Quantum Max Cut on a strip of 7 edge-sharing triangles, with weights

On 9 qubits, hᵢⱼ = (1 − SWAPᵢⱼ)/2 projects on a singlet. Bound the top eigenvalue λ of Σ w hᵢⱼ over the 15 edges:
w = 3 on 2–3, 2–4, 6–8, 7–8
w = 2 on 1–3, 3–5, 5–7, 7–9
w = 1 on 1–2, 3–4, 4–5, 4–6, 5–6, 6–7, 8–9

Bounds are rounded outwards (lower ones down, upper ones up). Percentages come from the printed bounds, and the share of λ that the matching achieves is rounded down.

Any state's score bounds λ from below. A maximum cut, {1,2,5,8,9} | {3,4,6,7}, misses 1–2, 3–4, 4–6, 6–7, 8–9, and scores 22/2 as a product state. Singlets on the matching 1–3, 2–4, 6–8, 7–9 leave 1/4 on the other edges, and score 10 + 17/4 = 14.25.

From above, a star of d edges has Σh ≤ (d+1)/2, so the positive parts of 2⟨h⟩ − 1 form a fractional matching. Its dual, yᵢ + yⱼ ≥ w with y = 2 on {2,3,7,8} and 1 on {4,6} (0 elsewhere), gives λ ≤ (27 + 10)/2 = 18.5.

Squares of Hermitian operators are nonnegative, and expand by h² = h and {hᵢⱼ, hᵢₖ} = (hᵢⱼ + hᵢₖ − hⱼₖ)/2. Images are under (1 9)(2 8)(3 7)(4 6).
  (4 − h₁₂ − 2h₂₃ − 3h₂₄)² = 16 − 4.5h₁₂ − 8h₂₃ − 10.5h₂₄ − h₁₃ − 1.5h₁₄ − 3h₃₄, weight 38, 2 images
  (2 − (h₁₃ + h₂₃ + h₃₅))² = 4 − 2(h₁₃ + h₂₃ + h₃₅) − 0.5(h₁₂ + h₁₅ + h₂₅), weight 118, 2 images
  (7 − 5h₁₃ − 2h₂₃ − 4h₃₅)² = 49 − 30h₁₃ − 15h₂₃ − 26h₃₅ − 5h₁₂ − 10h₁₅ − 4h₂₅, weight 9, 2 images
  (10 − 8h₂₄ − 4h₄₅ − 3h₄₆)² = 100 − 68h₂₄ − 42h₄₅ − 33h₄₆ − 16h₂₅ − 12h₂₆ − 6h₅₆, weight 4, 2 images
  (5 − 2(h₃₅ + h₄₅ + h₅₆ + h₅₇))² = 25 − 10(h₃₅ + h₄₅ + h₅₆ + h₅₇) − 2(h₃₄ + h₃₆ + h₃₇ + h₄₆ + h₄₇ + h₆₇), weight 8
  (3 − 2(h₂₃ + h₂₄ + h₃₄))² = 9 − 6(h₂₃ + h₂₄ + h₃₄), weight 25, 2 images
The weighted sum is ≥ 0, with constant 2×38×16 + 2×118×4 + 2×9×49 + 2×4×100 + 8×25 + 2×25×9 = 4492. Dropping non-edges, each coefficient of −h should reach 275w:
  1–2, 8–9: 38×4.5 + 118×0.5 + 9×5 = 275
  1–3, 7–9: 38×1 + 118×2 + 9×30 = 544, short by 6 each
  2–3, 7–8: 38×8 + 118×2 + 9×15 + 25×6 = 825
  2–4, 6–8: 38×10.5 + 4×68 + 25×6 = 821, short by 4 each
  3–4, 6–7: 38×3 + 8×2 + 25×6 = 280
  3–5, 5–7: 118×2 + 9×26 + 8×10 = 550
  4–5, 5–6: 4×42 + 4×6 + 8×10 = 272, short by 3 each
  4–6: 2×4×33 + 8×2 = 280
Since h ≤ 1, λ ≤ (4492 + 26)/275 < 16.4291.

Diagonalization certifies 15.59859 ≤ λ ≤ 15.59860. Measured from the lower end, the stars are 19% off and these squares 5.3%. At level k of a hierarchy, a semidefinite program finds the best sum of squares of degree-k polynomials in Paulis or swaps:
  Pauli level 1 (20 moments): λ ≤ 19.8994, 28% off
  swap level 1 (218 moments): λ ≤ 15.7707, 1.1% off
  Pauli level 2 (218 moments): λ ≤ 15.6297, 0.20% off
  swap level 1 plus products of two edges (685 moments, 0.6 s): λ ≤ 15.59860, <0.001% off

Uncertified ⟨h⟩ at swap level 1 (in brackets, the top eigenstate), for one edge of each symmetry class: 0.20 (0.16) on 1–2, 0.73 (0.76) on 1–3, 0.49 (0.47) on 2–3, 0.91 (0.93) on 2–4, 0.10 (0.10) on 3–4, 0.66 (0.62) on 3–5, 0.44 (0.44) on 4–5, 0.34 (0.27) on 4–6. The relaxation puts 7.523 on the 21 pairs within {2…8}, where a total spin ≥ 1/2 allows (7 − 1)(7 + 3)/8 = 7.5. That constraint alone gives 15.7679, closing 2% of the gap.

Total spin 9/2 scores 0. For each lower total spin S, the top eigenvalue, and its bound from swap level 1 with ⟨hS²⟩ = S(S+1)⟨h⟩ imposed:
  S = 7/2, irrep [8,1], dimension 9 − 1 = 8: x/2 ≈ 5.936, where x⁴ − 29x³ + 295x² − 1239x + 1791 = 0; bound 5.956
  S = 5/2, irrep [7,2], dimension 36 − 9 = 27: 11.331; bound 11.442
  S = 3/2, irrep [6,3], dimension 84 − 36 = 48: 14.118; bound 14.488
  S = 1/2, irrep [5,4], dimension 126 − 84 = 42: 15.599; bound 15.765
Only S = 1/2 has a bound reaching λ.

By the printed squares alone, the matching achieves 14.25/16.4291 ≥ 86.7% of λ.